Bounds on the strength of the ¹A₁ → ¹B₂ line of the benzenium ion

The benzenium ion, C₆H₇⁺, has the SMILES C1=C[CH+]C=CC1, whose order numbers its heavy atoms. Its heavy atoms are held planar, with these (x, y, z) in Å and their images under x → −x and y → −y: C1 (0, −1.26, −0.54), C2 (0, −1.24, 0.84), C3 (0, 0, 1.51), C6 (0, 0, −1.31), H on C6 (0.85, 0, −2.02). The other hydrogens lie on the outer bisectors, with C–H = 1.09 Å. π means odd in x. Ĥ is the Coulomb Hamiltonian of 6 π electrons (36 more are frozen) in 7 orbitals: π₁² π₂² π₃² of Hartree–Fock (RHF) in cc-pVDZ, and the 4 virtual π combinations closest to the STO-3G space. Its rounded integrals define a finite-basis problem, not the continuum one. Energies are in mEh, with totals counted from E(RHF) = −231.029 Eh. The Fock levels are π₁ −796 (47% on C6), π₂ −636 (29% on C3), π₃ −552 (27% each on C2 and C4), π₄ −116 (37% on C3), π₅ 47 (27% each on C1 and C5), π₆ 184 (31% on C3) and π₇ 432. Percentages are uncertified weights of orbitals on atoms and, below, of vectors in excitations i → a of the RHF determinant (only the largest are listed). The active orbitals are then relaxed to minimize the mean energy of the two states below (CASSCF), and keep their names.

ψ₀ is the lowest of 260 ¹A₁ states and ψ₁ the lowest of 230 ¹B₂ states (in C₂v), ω above it. Bound T = |⟨ψ₁|Σy|ψ₀⟩|, with the sum over electrons, in bohr, and this component's oscillator strength f = ⅔ωT² (ω in Eh), given sharp floors under the next level of each symmetry. The trial pairs φ₀, φ₁ start from the determinant with RHF's occupations and its best combination of single excitations (rank 0/1), and are improved by the Ritz method in their Krylov spaces. Bounds are rounded outwards. Widths are taken from the printed bounds; other table entries, intermediate steps and diagnostics use unrounded values.

As an exception, the bounds on f come from the printed ones on T and ω. The sines s₀ and s₁ and the margin e are rounded up, and the percentage after “at least” down.

ψ₁ is 82% π₃ → π₄ and 4.9% π₂ π₃ → π₄ π₆. The second levels, rounded down and proved by untimed Cholesky factorizations, are β = 149 for ¹A₁ (46% π₂ → π₄) and 251 for ¹B₂ (37% π₂ → π₅). Filling the highest eigenvalues of y in these orbitals, 2.41, 2.37 and 0, with 6 electrons gives ‖Σy‖ ≤ 9.6.

A trial state with mean energy E and spread σ is within an angle tan θ ≤ σ/(β − E) of its target; call the resulting sines s₀ and s₁. Let t = |⟨φ₁|Σy|φ₀⟩|, and let Δ_j = √(‖Σy φ_j‖² − t²) be the size of whatever else the operator makes of φ_j. Splitting each ψ along and across its φ, Cauchy–Schwarz puts T within e = s₁Δ₀ + s₀Δ₁ + s₀s₁‖Σy‖ of t cos θ₀ cos θ₁.

At Krylov 4, tan θ₀ ≤ 24.42/(149 + 60.6) and tan θ₁ ≤ 38.93/(251 − 102.0), so s₀ = 0.116 and s₁ = 0.253. There t = 1.496, Δ₀ = 1.39 (46% π₂ → π₅ and 22% π₃ → π₆) and Δ₁ = 2.16 (23% π₃² → π₄² and 21% π₂ → π₄). So e = 0.253×1.39 + 0.116×2.16 + 0.116×0.253×9.6 ≈ 0.89, and T lies between 0.9610×1.496 − e and 1.496 + e, in [0.5, 2.4]. Temple's corrections σ²/(β − E) are 2.85 and 10.2, which put ω in [152, 166] about E₁ − E₀ = 162.7.
trial pair | dimensions | ms | t | Δ₀ | Δ₁ | s₀ | s₁ | T | ω | f
rank 0/1 | 1/5 | 0.3 | 1.619 | 1.61 | 2.91 | 0.837 | 0.975 | [0, 14] | [−867, 539] | ≤ 71
Krylov 2 | 2/2 | 0.3 | 1.526 | 1.45 | 2.47 | 0.488 | 0.760 | [0, 7.4] | [0, 236] | ≤ 8.7
Krylov 4 | 4/4 | 0.6 | 1.496 | 1.39 | 2.16 | 0.116 | 0.253 | [0.5, 2.4] | [152, 166] | [0.02, 0.64]
Krylov 6 | 6/6 | 0.8 | 1.500 | 1.40 | 2.13 | 0.0435 | 0.0872 | [1.24, 1.76] | [160.5, 162.1] | [0.16, 0.34]
Krylov 8 | 8/8 | 1 | 1.507 | 1.40 | 2.13 | 0.0187 | 0.0409 | [1.40, 1.62] | [161.30, 161.64] | [0.210, 0.283]
Krylov 12 | 12/12 | 2 | 1.518 | 1.39 | 2.14 | 0.00299 | 0.00925 | [1.498, 1.538] | [161.504, 161.520] | [0.241, 0.255]
Krylov 16 | 16/16 | 2 | 1.519 | 1.39 | 2.14 | 0.000361 | 0.00128 | [1.5167, 1.5219] | [161.515, 161.516] | [0.2476, 0.2495]

At Krylov 16, 70% of e comes from the upper state's angle alone; the upper state is 151 below its β, and the lower one 210. T's interval, of first order in the errors, is 0.34% of its middle wide, while ω's, of second order, is 0.00062%. This space has no diffuse or outer correlating orbitals, so the real line can lie far from the model's. The starting pair gives f = 0.336, at least 34% too high.